Making a bootstrap see the offset charge of a circuit of four Josephson junctions on three islands

Superconducting islands 1, 2 and 3 and the ground, 0, are joined by the junctions 1–2 (area 2), 1–3, 2–0 and 2–3 (flux phase π). A junction of the default area, 1, has capacitance C and Josephson energy 0.25, in units of e²/2C. A further capacitance C joins 3–0. H = 4(n − g)ᵀc⁻¹(n − g) + V, where c is the capacitance matrix in units of C, nⱼ = −i ∂/∂φⱼ counts Cooper pairs, with no cut-off, the offset charges are g = (0.5, 0.75, 0.25), and
  V = −0.25 cos φ₂ − 0.25 cos(φ₁ − φ₃) − 0.5 cos(φ₁ − φ₂) + 0.25 cos(φ₂ − φ₃).
Bound the ground energy E₀.

Bounds, including those on the charging energy, ε and the shift, are rounded outwards (lower ones down, upper ones up). Gaps and percentages come from the printed numbers.

Here c = [3, −2, −1; −2, 4, −1; −1, −1, 3], so the charging energy at g = 0 is (44n₁² + 56n₁n₂ + 48n₁n₃ + 32n₂² + 40n₂n₃ + 32n₃²)/13. With the offsets it is (88n₁² + 112n₁n₂ + 96n₁n₃ + 64n₂² + 80n₂n₃ + 64n₃² − 196n₁ − 172n₂ − 140n₃ + 131)/26. With uⱼ = exp(iφⱼ), n − g has the same commutators as n, so squares alone can't prove more than the ground energy at g = 0. But charges are integers, which makes each of these products P nonnegative:
  n₁(n₁ − 1), n₂(n₂ − 1), n₃(n₃ − 1), (n₁ + n₂ − 1)(n₁ + n₂ − 2), (n₁ + n₃)(n₁ + n₃ − 1), (n₂ + n₃ − 1)(n₂ + n₃ − 2), (n₁ − n₃)(n₁ − n₃ − 1), (n₁ − n₂)(n₁ − n₂ + 1), (n₂ − n₃)(n₂ − n₃ − 1), (n₁ + n₂ + n₃ − 1)(n₁ + n₂ + n₃ − 2)

Subtracting
  n₁(n₁ − 1) + 0.2n₃(n₃ − 1) + 0.1(n₁ + n₂ − 1)(n₁ + n₂ − 2) + 1.7(n₁ + n₂ + n₃ − 1)(n₁ + n₂ + n₃ − 2)
leaves the charging energy (76n₁² + 92n₁n₂ + 38n₁n₃ + 86n₂² − 42n₂n₃ + 73n₃² − 148n₁ − 158n₂ − 11n₃ + 187)/130, which is at least 0.7236 for all real n. Its offset can only raise the energy, so E₀ ≥ 0.7236 + min ε, where ε is the local energy of any exp F under (76n₁² + 92n₁n₂ + 38n₁n₃ + 86n₂² − 42n₂n₃ + 73n₃²)/130 + V. Take
  F = 0.25 cos φ₂ + 0.15 cos(φ₁ − φ₃) + 0.48 cos(φ₁ − φ₂) − 0.13 cos(φ₂ − φ₃)
  ∂₁F = −0.15 sin(φ₁ − φ₃) − 0.48 sin(φ₁ − φ₂)
  ∂₂F = −0.25 sin φ₂ + 0.48 sin(φ₁ − φ₂) + 0.13 sin(φ₂ − φ₃)
  ∂₃F = 0.15 sin(φ₁ − φ₃) − 0.13 sin(φ₂ − φ₃)
  ε = (−273974 − 96000 cos φ₁ − 220000 cos φ₂ + 69550 cos φ₃ − 217160 cos(φ₁ − φ₃) − 580810 cos(φ₁ − φ₂) + 53750 cos 2φ₂ + 141800 cos(φ₂ − φ₃) + 50250 cos(φ₁ + φ₂ − φ₃) − 50250 cos(φ₁ − φ₂ − φ₃) + 96000 cos(φ₁ − 2φ₂) − 69550 cos(2φ₂ − φ₃) + 24975 cos(2φ₁ − 2φ₃) − 14400 cos(2φ₁ − φ₂ − φ₃) + 161280 cos(2φ₁ − 2φ₂) − 47190 cos(φ₁ + φ₂ − 2φ₃) − 99840 cos(φ₁ − 2φ₂ + φ₃) + 33969 cos(2φ₂ − 2φ₃))/2600000
A sum of squares proves ε ≥ −0.4, so E₀ ≥ 0.3236. On the charge states (−1, 2, 0), (0, 1, 0), (0, 2, 0), (1, 0, 0), (1, 1, 0), (2, −1, 0),
  H = [103/26, −0.25, 0, 0, 0, 0; −0.25, 23/26, −0.125, −0.25, 0, 0; 0, −0.125, 43/26, 0, −0.25, 0; 0, −0.25, 0, 23/26, −0.125, −0.25; 0, 0, −0.25, −0.125, 27/26, 0; 0, 0, 0, −0.25, 0, 103/26],
and the vector (0.07, 0.96, 0.2, 1, 0.38, 0.07) gives E₀ ≤ 0.580.

Level L imposes ⟨O†O⟩ ≥ 0 on products of up to L of V's exponentials, or up to L − 1 and one charge, and ⟨O†PO⟩ ≥ 0 on products of up to L − 1. The duals are checked exactly. The gap is the distance to the best upper bound, relative to the shift E₀(g) − E₀(0) ≈ 0.673.

L | free moments | lower bound without P | with P | gap | seconds
1 | 38 | −0.19 | 0.38 | 0.27 | 0.07
2 | 340 | −0.1108 | 0.5594 | 0.0059 | 8

A trial state with all |nⱼ| ≤ 9 gives E₀ ≤ 0.5634. At g = 0, the last bound without P and a similar trial state put E₀(0) in [−0.1108, −0.1096], so the shift lies in [0.6690, 0.6742]. At level 2 the heaviest term with P is about 1.4 O†PO, with P = (n₁ + n₂ + n₃ − 1)(n₁ + n₂ + n₃ − 2) and O ≈ 1 + 0.1u₁u₂⁻¹, rounded to tenths and without any smaller terms.

kept at level 2 (selected cases) | lower bound | part of the full gain
no P | −0.1108 | 0%
only ⟨P⟩ ≥ 0 | 0.4793 | 88.0%
only single islands' P | 0.1534 | 39.4%
only P = n₁(n₁ − 1) | 0.0771 | 28.0%
only P = n₂(n₂ − 1) | −0.0581 | 7.9%
only P = n₃(n₃ − 1) | −0.0294 | 12.1%
only P = (n₁ + n₂ − 1)(n₁ + n₂ − 2) | −0.0304 | 12.0%
only P = (n₁ + n₃)(n₁ + n₃ − 1) | −0.0573 | 8.0%
only P = (n₂ + n₃ − 1)(n₂ + n₃ − 2) | −0.1108 | 0%
only P = (n₁ + n₂ + n₃ − 1)(n₁ + n₂ + n₃ − 2) | 0.3343 | 66.4%
everything | 0.5594 | 100%

The last optimum without P has ⟨n⟩ = g, and its least ⟨P⟩ is ⟨(n₁ + n₂ + n₃ − 1)(n₁ + n₂ + n₃ − 2)⟩ = −0.24, which no integer charge allows.

As the first offset varies, with the products P shifted to follow it:

g₁ | E₀, from level 2 and a trial state
0 | [−0.0019, −0.00009]
0.2 | [0.0852, 0.0879]
0.4 | [0.3876, 0.3893]
0.6 | [0.5312, 0.5368]
0.8 | [0.1582, 0.1600]